Smearing bounds for an electron gas in three bands

Point charges Z fill space on a rigid background of charge density −3/(4πr_s³), with Coulomb forces, in Hartree units. We bound the ground-state energy per particle, ε, at r_s = 0.15, 2, 15 and 30.

Species | Fixed share | Z | Mass | Statistics
A | 0.5 | 1 | 1 | Fermi, two flavours
B | 0.4 | 1 | 4 | Fermi, two flavours
C | 0.1 | 1 | 5 | Fermi, two flavours

Bounds are rounded outwards (lower ones down, upper ones up) unless marked "about", and each species' trial energy is rounded up. Gaps come from the printed numbers.

Following Lieb and Narnhofer, smear each charge over a radius R, with a share Q(y) of it within yR. By Newton's theorem that lowers the repulsion, and with the self-energies Z²α/R added the electrostatic energy is positive. Here α = (1 + ∫₀¹Q²/y² dy)/2. The background costs ZβR²/(2r_s³) more, with β = ∫₀¹y² dQ. The best R = r_s∛(Zα/β) bounds the potential energy by −cZ^(5/3)/r_s, where c = (3/2)∛(α²β).

(a) The density ∝ y(1 + 2y²)(1 − y²)² has Q = (10/3)y⁴ − 5y⁸ + (8/3)y¹⁰, so Q²/y² = (100/9)y⁶ − (100/3)y¹⁰ + (160/9)y¹² + 25y¹⁴ − (80/3)y¹⁶ + (64/9)y¹⁸. Then 2α = 1 + 100/63 − 100/33 + 160/117 + 5/3 − 80/51 + 64/171 = 1354880/969969, and β = 20/9 − 4 + 20/9 = 4/9. So ∛(α/β) = 1.163 and c ≤ 0.9011.

(b) The density ∝ (1 + 5y²)(1 − y³)/y has Q = (70/117)y² + (175/117)y⁴ − (28/117)y⁵ − (100/117)y⁷, so Q²/y² = (4900/13689)y² + (24500/13689)y⁴ − (3920/13689)y⁵ + (30625/13689)y⁶ − (23800/13689)y⁷ + (784/13689)y⁸ − (35000/13689)y⁹ + (5600/13689)y¹⁰ + (10000/13689)y¹². Then 2α = 1 + 4900/41067 + 4900/13689 − 1960/41067 + 4375/13689 − 2975/13689 + 784/123201 − 3500/13689 + 5600/150579 + 10000/177957 = 24239915/17617743, and β = 35/117 + 350/351 − 20/117 − 700/1053 = 485/1053. So ∛(α/β) = 1.143 and c ≤ 0.9028.

(c) The density ∝ y³(1 + y)(1 − y⁴) has Q = (385/274)y⁶ + (165/137)y⁷ − (231/274)y¹⁰ − (105/137)y¹¹, so Q²/y² = (148225/75076)y¹⁰ + (63525/18769)y¹¹ + (27225/18769)y¹² − (88935/37538)y¹⁴ − (78540/18769)y¹⁵ − (34650/18769)y¹⁶ + (53361/75076)y¹⁸ + (24255/18769)y¹⁹ + (11025/18769)y²⁰. Then 2α = 1 + 13475/75076 + 21175/75076 + 27225/243997 − 5929/37538 − 19635/75076 − 34650/319073 + 53361/1426444 + 4851/75076 + 525/18769 = 370420897/315244124, and β = 1155/1096 + 385/411 − 385/548 − 1155/1781 = 27335/42744. So ∛(α/β) = 0.9721 and c ≤ 0.9066.

The uniform ball has α = β = 3/5 and c = 9/10, the best of these. Ideal Fermi seas bound the kinetic energy by (0.5 × 0.6960752 + 0.4 × 0.1499649 + 0.1 × 0.04761088)/r_s² = 0.4127846/r_s². From above, fermions take the best of a Fermi sea, a polarized one and a polarized determinant of Gaussians on a bcc lattice. The species are either mixed but independent, or apart in neutral domains, and the table has each one's energy per particle.

r_s | 0.15 | 2 | 15 | 30
ε ≥, (a) | 12.338 | −0.3474 | −0.05824 | −0.02958
ε ≥, (b) | 12.327 | −0.3483 | −0.05836 | −0.02964
ε ≥, (c) | 12.301 | −0.3502 | −0.05861 | −0.02977
ε ≥, uniform balls | 12.345 | −0.3469 | −0.05817 | −0.02955
A mixed | 28.513 (sea) | −0.0078 (sea) | −0.02916 (crystal) | −0.01723 (crystal)
B mixed | 4.415 (sea) | −0.1637 (crystal) | −0.03583 (crystal) | −0.01910 (crystal)
C mixed | 0.699 (sea) | −0.1331 (crystal) | −0.02406 (crystal) | −0.01256 (crystal)
ε ≤, mixed | 16.093 | −0.0826 | −0.03131 | −0.01751
A apart | 46.055 (sea) | 0.0472 (sea) | −0.03405 (crystal) | −0.02074 (crystal)
B apart | 9.223 (sea) | −0.1831 (crystal) | −0.04681 (crystal) | −0.02529 (crystal)
C apart | 6.768 (sea) | −0.2127 (crystal) | −0.04814 (crystal) | −0.02577 (crystal)
ε ≤, apart | 27.394 | −0.0709 | −0.04056 | −0.02306
best gap/(0.9/r_s) | 62% | 59% | 29% | 22%

With each species in its own neutral domain, the kinetic bound becomes about 0.6850694/r_s², so ε ≥ 24.447 at r_s = 0.15. That exceeds the upper bound, so there they don't separate in that way.